Three-index conditions on a few orbitals: H₂SiCHCHCH₂ with C1–C2 at 2.7 Å, (8e, 8o)

The model geometry is planar Cs, with these bond lengths in Å: C1–C2 1.34; C2–C3 1.43; Si–C3 1.77; C1–H1 1.08; C1–H2 1.08; C2–H3 1.08; C3–H4 1.08; Si–H5 1.46; Si–H6 1.46. Angles: C3–C2–C1 124°, Si–C3–C2 125°, H3–C2–C1 119°, H1–C1–C2 122°, H2–C1–C2 121°, H4–C3–C2 115°, H5–Si–C3 123°, H6–Si–C3 125°. Dihedrals: Si–C3–C2–C1 180°, C3–C2–C1–H1 180°, H5–Si–C3–C2 180°. From there C1–C2 is set to 2.7 Å, the pieces moving rigidly. H is the Coulomb Hamiltonian of 8 electrons in the 8 natural orbitals of a ¹A′ CASSCF/6-31G solution, with 15 inner orbitals (14 a′, 1 a″) kept full. This finite model is defined by its integrals in double precision, and its lower bounds say nothing about the continuum.

Orbitals (Cs labels; main atomic weights):
1 (a′): σ(C2–H3); H3 1s 43%, C2 2p 35%
2 (a″): π(C2–C3, Si–C3); C3 2p 51%, C2 2p 31%
3 (a′): σ(C1–C2); C1 2p 39%, C2 2p 37%
4 (a″): π(C1–C2); C1 2p 50%, Si 3p 31%
5 (a″): π*(C1–C2); C1 2p 50%, Si 3p 32%
6 (a′): σ*(C1–C2); C1 2p 36%, C2 2p 35%
7 (a″): π*(C2–C3, Si–C3); C3 2p 48%, C2 2p 32%
8 (a′): σ*(C2–H3); H3 1s 54%, C2 2p 30%

The determinant Φ with occupations |22220000⟩ lies at −405.4314 hartree. E is H's lowest singlet eigenvalue, in millihartree (mEh) from there, and −E will be called the correlation energy. On which orbitals must T1 and T2′ be imposed to mend the DQG lower bound?

Energy bounds are rounded outwards (lower ones down, upper ones up). The gaps and percentages that follow come from the printed numbers.

⟨H⟩ is linear in the one- and two-electron density matrices (the moments), so its minimum under conditions that every state obeys is a lower bound, here certified in interval arithmetic. The minimizing moments are called the optimum. With annihilators a, occupations n = a†a and their total N, ⟨B†B⟩ ≥ 0 for any linear combination B of monomials aa (D), a†a† (Q) or a†a (G). For aaa (T1) or a†aa (T2), the three-electron terms cancel in ⟨B†B + BB†⟩ ≥ 0. T2′ is ⟨B†B + CC†⟩ ≥ 0, where C is of type a†aa and B adds single annihilators to it. The moments are spin-invariant, and obey the sum rules ⟨X(N − 8)⟩ = ⟨XS_z⟩ = 0 for X = 1 or a†a.

Full CI (900 ¹A′ functions) gives a state Ψ with the leading weights |22220000⟩ 0.365, |22202000⟩ 0.269, |22111100⟩ 0.115, |22020200⟩ 0.076, |22002200⟩ 0.064, |21211010⟩ 0.040 and occupations 1.978, 1.870, 1.548, 1.115, 0.885, 0.453, 0.131, 0.020. With such a weight, Φ may lie well above the Hartree–Fock determinant, which would make relative gaps look smaller. Ψ proves E ≤ −304.268 and is numerically exact, so a lower bound's gap to that is its own slack. DQG gives E ≥ −321.86 in 0.2 s, a gap of 17.592 mEh, or 5.8% of the correlation energy.

Restricted to k orbitals, T1 and T2′ are matrices with one row for each operator, or k(2k² − k + 1) spin-adapted rows. The DQG optimum, with (uncertified) occupations 1.972, 1.858, 1.597, 1.146, 0.837, 0.425, 0.140, 0.026, violates them by over 10⁻⁵ on 17 of the 28 pairs, 55 of the 56 triples and 70 of the 70 quadruples of orbitals. An eigenvalue is the least value of a condition's mean square over B with coefficients of norm 1. Each line below adds the conditions on one of the most violated sets to DQG, or on all sets of a size at once, as separate matrices.
orbitals | rows | lowest eigenvalue | E ≥ | DQG gap closed
{3,4} | 14 | −0.012 | −321.54 | 1.8%
{2,4} | 14 | −0.0055 | −321.84 | 0.1%
{2,3,4} | 48 | −0.024 | −321.35 | 2.9%
{3,4,7} | 48 | −0.015 | −321.52 | 1.9%
{2,4,5} | 48 | −0.014 | −321.64 | 1.3%
{3,4,5,6} | 116 | −0.063 | −318.59 | 19%
{2,3,6,7} | 116 | −0.037 | −320.48 | 7.8%
{2,3,4,5} | 116 | −0.027 | −321.09 | 4.4%
{2,3,4,6} | 116 | −0.025 | −321.05 | 4.6%
all pairs | 392 | – | −321.48 | 2.2%
all triples | 2688 | – | −320.58 | 7.3%
all quadruples | 8120 | – | −314.69 | 41%

Now grow the best of those quadruples, 3 [σ(C1–C2)], 4 [π(C1–C2)], 5 [π*(C1–C2)] and 6 [σ*(C1–C2)], by adding each time the orbital that exposes the lowest eigenvalue. The DQG optimum violates T1 on the set. Take B₁ = a₆↓a₆↑a₄↑ and B₂ = a₆↑a₅↓a₃↑ (braces are anticommutators).
rounded mean of | Ψ | DQG
{B₁†, B₁} = n₄↑n₆↑n₆↓ + (1−n₄↑)(1−n₆↑)(1−n₆↓) = 1 − n₄↑ − n₆↑ − n₆↓ + n₄↑n₆↑ + n₄↑n₆↓ + n₆↑n₆↓ | 0.387 | 0.421
{B₂†, B₂} = n₃↑n₅↓n₆↑ + (1−n₃↑)(1−n₅↓)(1−n₆↑) | 0.086 | 0.029
{B₁†, B₂} = −[n₆↑ + (1−n₆↑)]a†₄↑a†₆↓a₅↓a₃↑ = −a†₄↑a†₆↓a₅↓a₃↑ | −0.170 | −0.145
In the last column the cross term's size exceeds the Cauchy–Schwarz limit √(0.421×0.029) = 0.110. For B = B₁ + 3B₂, ⟨B†B + BB†⟩ = 0.421 + 9×0.029 − 6×0.145 = −0.188, against 0.141 in Ψ.
The DQG optimum violates T2′ on the set. Take B₁ = a†₄↓a₅↑a₃↑ and B₂ = a†₃↓a₆↑a₃↑.
rounded mean of | Ψ | DQG
{B₁†, B₁} = n₃↑(1−n₄↓)n₅↑ + (1−n₃↑)n₄↓(1−n₅↑) = n₄↓ − n₃↑n₄↓ + n₃↑n₅↑ − n₄↓n₅↑ | 0.386 | 0.405
{B₂†, B₂} = n₃↑(1−n₃↓)n₆↑ + (1−n₃↑)n₃↓(1−n₆↑) | 0.090 | 0.022
{B₁†, B₂} = −[n₃↑ + (1−n₃↑)]a†₃↓a†₅↑a₆↑a₄↓ = −a†₃↓a†₅↑a₆↑a₄↓ | −0.170 | −0.145
In the last column the cross term's size exceeds the Cauchy–Schwarz limit √(0.405×0.022) = 0.094. For B = B₁ + 2B₂, ⟨B†B + BB†⟩ = 0.405 + 4×0.022 − 4×0.145 = −0.087, against 0.066 in Ψ. With 116 rows on {3,4,5,6} (0.2 s), E ≥ −318.59: 19% of the DQG gap is closed.

Adding orbital 1, 2, 7 or 8 would expose an eigenvalue of −0.0057, −0.023, −0.023 or −0.0063, so 2 [π(C2–C3, Si–C3)] is next. The previous optimum violates T1 on the enlarged set. Take B₁ = a₅↑a₄↑a₂↑ and B₂ = a₆↑a₄↑a₃↑.
rounded mean of | Ψ | optimum
{B₁†, B₁} = n₂↑n₄↑n₅↑ + (1−n₂↑)(1−n₄↑)(1−n₅↑) = 1 − n₂↑ − n₄↑ − n₅↑ + n₂↑n₄↑ + n₂↑n₅↑ + n₄↑n₅↑ | 0.0406 | 0.0309
{B₂†, B₂} = n₃↑n₄↑n₆↑ + (1−n₃↑)(1−n₄↑)(1−n₆↑) | 0.0052 | 0.0020
{B₁†, B₂} = [n₄↑ + (1−n₄↑)]a†₂↑a†₅↑a₆↑a₃↑ = a†₂↑a†₅↑a₆↑a₃↑ | 0.0013 | 0.0128
In the last column the cross term's size exceeds the Cauchy–Schwarz limit √(0.0309×0.0020) = 0.0079. For B = B₁ − 2B₂, ⟨B†B + BB†⟩ = 0.0309 + 4×0.0020 − 4×0.0128 = −0.0123, against 0.0562 in Ψ.
The previous optimum violates T2′ on the enlarged set. Take B₁ = a†₂↓a₆↑a₃↓, B₂ = a†₂↓a₆↓a₃↑ and B₃ = a†₄↓a₆↓a₃↑, with {B₁†, B₃} = 0.
rounded mean of | Ψ | optimum
{B₁†, B₁} = (1−n₂↓)n₃↓n₆↑ + n₂↓(1−n₃↓)(1−n₆↑) = n₂↓ − n₂↓n₃↓ − n₂↓n₆↑ + n₃↓n₆↑ | 0.0249 | 0.0200
{B₂†, B₂} = (1−n₂↓)n₃↑n₆↓ + n₂↓(1−n₃↑)(1−n₆↓) | 0.0230 | 0.0126
{B₃†, B₃} = n₃↑(1−n₄↓)n₆↓ + (1−n₃↑)n₄↓(1−n₆↓) | 0.0201 | 0.0104
{B₁†, B₂} = [(1−n₂↓) + n₂↓]a†₃↓a†₆↑a₆↓a₃↑ = a†₃↓a†₆↑a₆↓a₃↑ | 0.0214 | 0.0170
{B₂†, B₃} = −[n₃↑n₆↓ − (1−n₃↑)(1−n₆↓)]a†₄↓a₂↓ = (1 − n₃↑ − n₆↓)a†₄↓a₂↓ | −0.0025 | −0.0110
For B = B₁ − B₂ − B₃, the last column gives ⟨B†B + BB†⟩ = 0.0200 + 0.0126 + 0.0104 − 2×0.0170 − 2×0.0110 = −0.0130, against 0.0202 in Ψ. With 230 rows on {2,3,4,5,6} (0.3 s), E ≥ −317.25: 26% of the DQG gap is closed.

Adding orbital 1, 7 or 8 would expose an eigenvalue of −0.011, −0.027 or −0.0089, so 7 [π*(C2–C3, Si–C3)] is next. The previous optimum violates T1 on the enlarged set. Take B₁ = a₆↑a₂↓a₂↑ and B₂ = a₇↑a₃↓a₂↑.
rounded mean of | Ψ | optimum
{B₁†, B₁} = n₂↑n₂↓n₆↑ + (1−n₂↑)(1−n₂↓)(1−n₆↑) = 1 − n₂↑ − n₂↓ − n₆↑ + n₂↑n₂↓ + n₂↑n₆↑ + n₂↓n₆↑ | 0.224 | 0.231
{B₂†, B₂} = n₂↑n₃↓n₇↑ + (1−n₂↑)(1−n₃↓)(1−n₇↑) | 0.028 | 0.010
{B₁†, B₂} = [n₂↑ + (1−n₂↑)]a†₂↓a†₆↑a₇↑a₃↓ = a†₂↓a†₆↑a₇↑a₃↓ | 0.059 | 0.056
In the last column the cross term's size exceeds the Cauchy–Schwarz limit √(0.231×0.010) = 0.048. For B = B₁ − 4B₂, ⟨B†B + BB†⟩ = 0.231 + 16×0.010 − 8×0.056 = −0.057, against 0.200 in Ψ.
The previous optimum violates T2′ on the enlarged set. Take B₁ = a†₆↓a₇↓a₂↑ and B₂ = a†₆↓a₇↑a₂↓.
rounded mean of | Ψ | optimum
{B₁†, B₁} = n₂↑(1−n₆↓)n₇↓ + (1−n₂↑)n₆↓(1−n₇↓) = n₆↓ − n₂↑n₆↓ + n₂↑n₇↓ − n₆↓n₇↓ | 0.0138 | 0.0049
{B₂†, B₂} = n₂↓(1−n₆↓)n₇↑ + (1−n₂↓)n₆↓(1−n₇↑) | 0.0117 | 0.0016
{B₁†, B₂} = [(1−n₆↓) + n₆↓]a†₂↑a†₇↓a₇↑a₂↓ = a†₂↑a†₇↓a₇↑a₂↓ | 0.0108 | 0.0060
In the last column the cross term's size exceeds the Cauchy–Schwarz limit √(0.0049×0.0016) = 0.0028. For B = B₁ − B₂, ⟨B†B + BB†⟩ = 0.0049 + 0.0016 − 2×0.0060 = −0.0055, against 0.0039 in Ψ. With 402 rows on {2,3,4,5,6,7} (0.5 s), E ≥ −313.26: 49% of the DQG gap is closed.

Adding orbital 1 or 8 would expose an eigenvalue of −0.017 or −0.015, so 1 [σ(C2–H3)] is next. With 644 rows on {1,2,3,4,5,6,7} (1.3 s), E ≥ −310.33: 66% of the DQG gap is closed.

Orbital 8 [σ*(C2–H3)] comes last. With 968 rows on {1,2,3,4,5,6,7,8} (3.4 s), E ≥ −305.326: 94% of the DQG gap is closed, and 1.058 mEh (0.35% of the correlation energy) is left.

Leaving one orbital out loses part of the full gain, from DQG to T1 and T2′ on all orbitals:
orbital | occupation in Ψ | E ≥ | share of the full gain lost
1 [σ(C2–H3)] | 1.978 | −311.55 | 38%
2 [π(C2–C3, Si–C3)] | 1.870 | −312.68 | 44%
3 [σ(C1–C2)] | 1.548 | −314.66 | 56%
4 [π(C1–C2)] | 1.115 | −314.55 | 56%
5 [π*(C1–C2)] | 0.885 | −314.50 | 55%
6 [σ*(C1–C2)] | 0.453 | −314.88 | 58%
7 [π*(C2–C3, Si–C3)] | 0.131 | −312.96 | 46%
8 [σ*(C2–H3)] | 0.020 | −310.33 | 30%

So 6 of the 8 orbitals, with 42% of the rows, bring 52% of what all 8 gain.